Frustrating spins 1/2 on an octagonal bipyramid

All 10 sites have spin s = 1/2. H = Σ J Sᵢ·Sⱼ over 24 bonds:
J = 3 on 1–9, 3–10, 5–9, 7–10
J = 1 on 1–2, 1–8, 1–10, 2–3, 3–4, 3–9, 4–5, 5–6, 5–10, 6–7, 7–8, 7–9
J = x on 2–9, 2–10, 4–9, 4–10, 6–9, 6–10, 8–9, 8–10
As x rises from 0, bound the first point x* at which the ground state's total spin changes.

Bounds are rounded outwards (lower ones down, upper ones up), and the intercepts and slopes of the states' lines are rounded up. Percentages come from the printed bounds.

Write H = A + xB. For x ≤ 0, Lieb–Mattis applies to the sublattices {1,3,5,7} and {2,4,6,8,9,10}, of spins 4×1/2 = 2 and 6×1/2 = 3, so S = 1. Let E be the lowest energy with S = 1, and F that of the other 5 sectors. Certified diagonalization (<0.1 s) gives, at x = 0:
S | multiplets | energy ≥ | slope ⟨B⟩ ≤
0 | 42 | −8.292 | 0.858
1 | 90 | −9.042 | 1.620
2 | 75 | −7.557 | 1.137
3 | 35 | −5.350 | 0.132
4 | 9 | −0.450 | 1.113
The one sector left out has energy ≥ 5.999.

Split B into solvable pieces, with S(…) summing spins:
  S(9,10)·S(2,4,6,8) ≥ −1×(2 + 1) = −3
So B ≥ −3. By Weyl, F ≥ −8.292 − 3x while E's state at x = 0 gives E ≤ −9.041 + 1.62x, so x* ≥ 0.749/4.62 ≥ 0.162.

E and F are concave, so they lie above their chords and below their states' lines ⟨A⟩ + x⟨B⟩. The spin holds while one of E's lines is under F's chords, and has changed once one of F's lines is under E's chords. A coarse scan first finds the spin changed at x = 2, so start there.
x = 2: E ≥ −7.97 with line −5.48 − 1.244x, and F ≥ −8.288 (S = 3) with line −3.538 − 2.374x.
  −9.041 + 1.62x minus F's chord is −0.749 at 0 and 2.487 at 2, so x* ≥ 2×0.749/3.236 ≥ 0.46.
  −3.538 − 2.374x minus E's chord is 5.504 at 0 and −0.316 at 2, so x* ≤ 2×5.504/5.82 ≤ 1.90.
x = 1: E ≥ −7.716 with line −8.526 + 0.811x, and F ≥ −7.473 (S = 0) with line −8.238 + 0.766x.
  [0, 1] is safe: at worst, where two of E's lines meet at 0.515/0.809, −8.009 < −7.771.
  −8.526 + 0.811x minus F's chord is −0.242 at 1 and 1.384 at 2, so x* ≥ 1 + 1×0.242/1.626 ≥ 1.14.
  −3.538 − 2.374x minus E's chord is 1.804 at 1 and −0.316 at 2, so x* ≤ 1 + 1×1.804/2.12 ≤ 1.86.
x = 1.5: E ≥ −7.569 with line −7.145 − 0.282x, and F ≥ −7.499 (S = 2) with line −5.648 − 1.233x.
  [1, 1.5] is safe: at worst, where two of E's lines meet at 1.381/1.093, −7.501 < −7.487.
  −7.145 − 0.282x minus F's chord is −0.069 at 1.5 and 0.579 at 2, so x* ≥ 1.5 + 0.5×0.069/0.648 ≥ 1.55.
  −5.648 − 1.233x minus E's chord is 0.0715 at 1.5 and −0.144 at 2, so x* ≤ 1.5 + 0.5×0.0715/0.2155 ≤ 1.67.
x = 1.7: E ≥ −7.671 with line −6.441 − 0.722x, and F ≥ −7.773 (S = 2) with line −5.233 − 1.493x.
  −7.145 − 0.282x minus F's chord is −0.069 at 1.5 and 0.1486 at 1.7, so x* ≥ 1.5 + 0.2×0.069/0.2176 ≥ 1.563.
  −5.233 − 1.493x minus E's chord is 0.0965 at 1.5 and −0.1001 at 1.7, so x* ≤ 1.5 + 0.2×0.0965/0.1966 ≤ 1.599.
x = 1.58: E ≥ −7.599 with line −6.8621 − 0.4663x, and F ≥ −7.6021 (S = 2) with line −5.48 − 1.343x.
  −6.8621 − 0.4663x minus F's chord is −0.06255 at 1.5 and 0.003246 at 1.58, so x* ≥ 1.5 + 0.08×0.06255/0.065796 ≥ 1.5760.
  −5.48 − 1.343x minus E's chord is 0.0745 at 1.5 and −0.00294 at 1.58, so x* ≤ 1.5 + 0.08×0.0745/0.07744 ≤ 1.5770.

So 1.5760 ≤ x* ≤ 1.5770. The width is 0.063% of the lower end, and Weyl's bound reached 10% of that end. To first order in x, S = 0 would cross at (−8.292 + 9.042)/(1.62 − 0.858) ≈ 0.984. Classical spins start to cant near 0.667. Further diagonalization finds a ground state with S = 2 at x = 1.59; S = 3 at x = 2, 3, 5 and 10.